The low levels of He₄H₂⁹⁺ as a piece of the body-centred cubic lattice

Nuclei 1–6, of charges 2, 1, 2, 2, 2, 1, are fixed at (0,1,1), (1,0,0), (2,1,1), (3,2,0), (3,4,0) and (4,3,1), in units of 1/√3. An electron in ℝ³, at distances r₁, …, r₆ from them, has H = −½Δ − 2/r₁ − 1/r₂ − 2/r₃ − 2/r₄ − 2/r₅ − 1/r₆ in atomic units. Which levels lie below −5.12, and in what order?

Bounds are rounded outwards (lower ones down, upper ones up). Gaps come from the printed bounds.

The point group C₂ makes the sites within {1,5}, {2,6} and {3,4} equivalent. Its 2 symmetry sectors are named here by a function that belongs to each, about the centroid, (s) being the invariant one. The second level of (s) is called 2(s). One s orbital on each of the 6 sites spans 3×(s) and 3×(z), and the 18 p orbitals span 9×(s) and 9×(z).

The table gives the distances Rᵢⱼ and, from their unrounded values, the potential of the other charges Zⱼ and ⟨H⟩ (rounded up) in each nucleus's own 1s orbital.
site | to 1 | to 2 | to 3 | to 4 | to 5 | to 6 | Σ Zⱼ/Rᵢⱼ | 1s energy
1 | 0 | 1 | 1.15 | 1.91 | 2.52 | 2.58 | 4.96 | −6.84
2 | 1 | 0 | 1 | 1.63 | 2.58 | 2.52 | 6.40 | −5.66
3 | 1.15 | 1 | 0 | 1 | 1.91 | 1.63 | 6.39 | −8.16

By Birman–Schwinger, the levels below −(3.2)²/2 are as many as the eigenvalues above 3.2 of Σ ZᵢPᵢₙ/n, where Zᵢ is site i's charge and Pᵢₙ projects on its shell n of Sturmians (hydrogen orbitals with exponent 3.2) in the inner product of −½Δ + 5.12. Past shell N, replacing 1/n by 0 can only lower that count, and by 1/(N+1) only raise it. The larger count is finite once 10/(N+1) < 3.2, from N = 3 on. Interval arithmetic gives these numbers of levels in each sector, and of states in all:
N | (s) | (z) | states | time
2 | ≥1 | ≥0 | ≥1 | 8 ms
3 | 1–6 | 1–4 | 2–10 | 30 ms
4 | 2–4 | 1–3 | 3–7 | 40 ms
6 | 3 | 2–3 | 5–6 | 0.1 s
8 | 3 | 3 | 6 | 0.6 s
So exactly 6 states, not counting spin, lie below −5.12.

Moving the exponent from 3.2 until a count changes encloses each level E.
level | N=4 (0.3 s) | N=6 (0.4 s) | N=9 (5.7 s) | functions | last gap/(−E)
1(s) | [−9.15, −8.06] | [−8.94, −8.72] | [−8.888, −8.830] | 855 | 0.7%
2(s) | [−7.34, −5.24] | [−6.74, −6.16] | [−6.61, −6.46] | 855 | 2%
3(s) | [−5.61, −4.22] | [−5.39, −5.17] | [−5.353, −5.325] | 855 | 0.5%
1(z) | [−8.14, −6.23] | [−7.75, −7.37] | [−7.665, −7.581] | 855 | 1%
2(z) | [−6.77, −4.95] | [−6.04, −5.58] | [−5.89, −5.77] | 855 | 2%
3(z) | [−5.86, −3.76] | [−5.58, −4.99] | [−5.49, −5.36] | 855 | 2%
Of 9 pairs of levels in different sectors, these columns order 3, 8 and 9. N = 9 proves 1(s) < 1(z) < 2(s) < 2(z) < 3(z) < 3(s).

The first excitation, to 1(z), costs between 1.16 and 1.31.

With all lengths times 2, N = 9 gives 1(s) in [−5.48, −5.25], 1(z) in [−5.16, −4.86], 2(s) in [−4.74, −4.23], 2(z) in [−4.71, −4.16], 3(z) in [−3.71, −3.56] and 3(s) in [−3.573, −3.472]. These enclosures don't show that any pair changes order.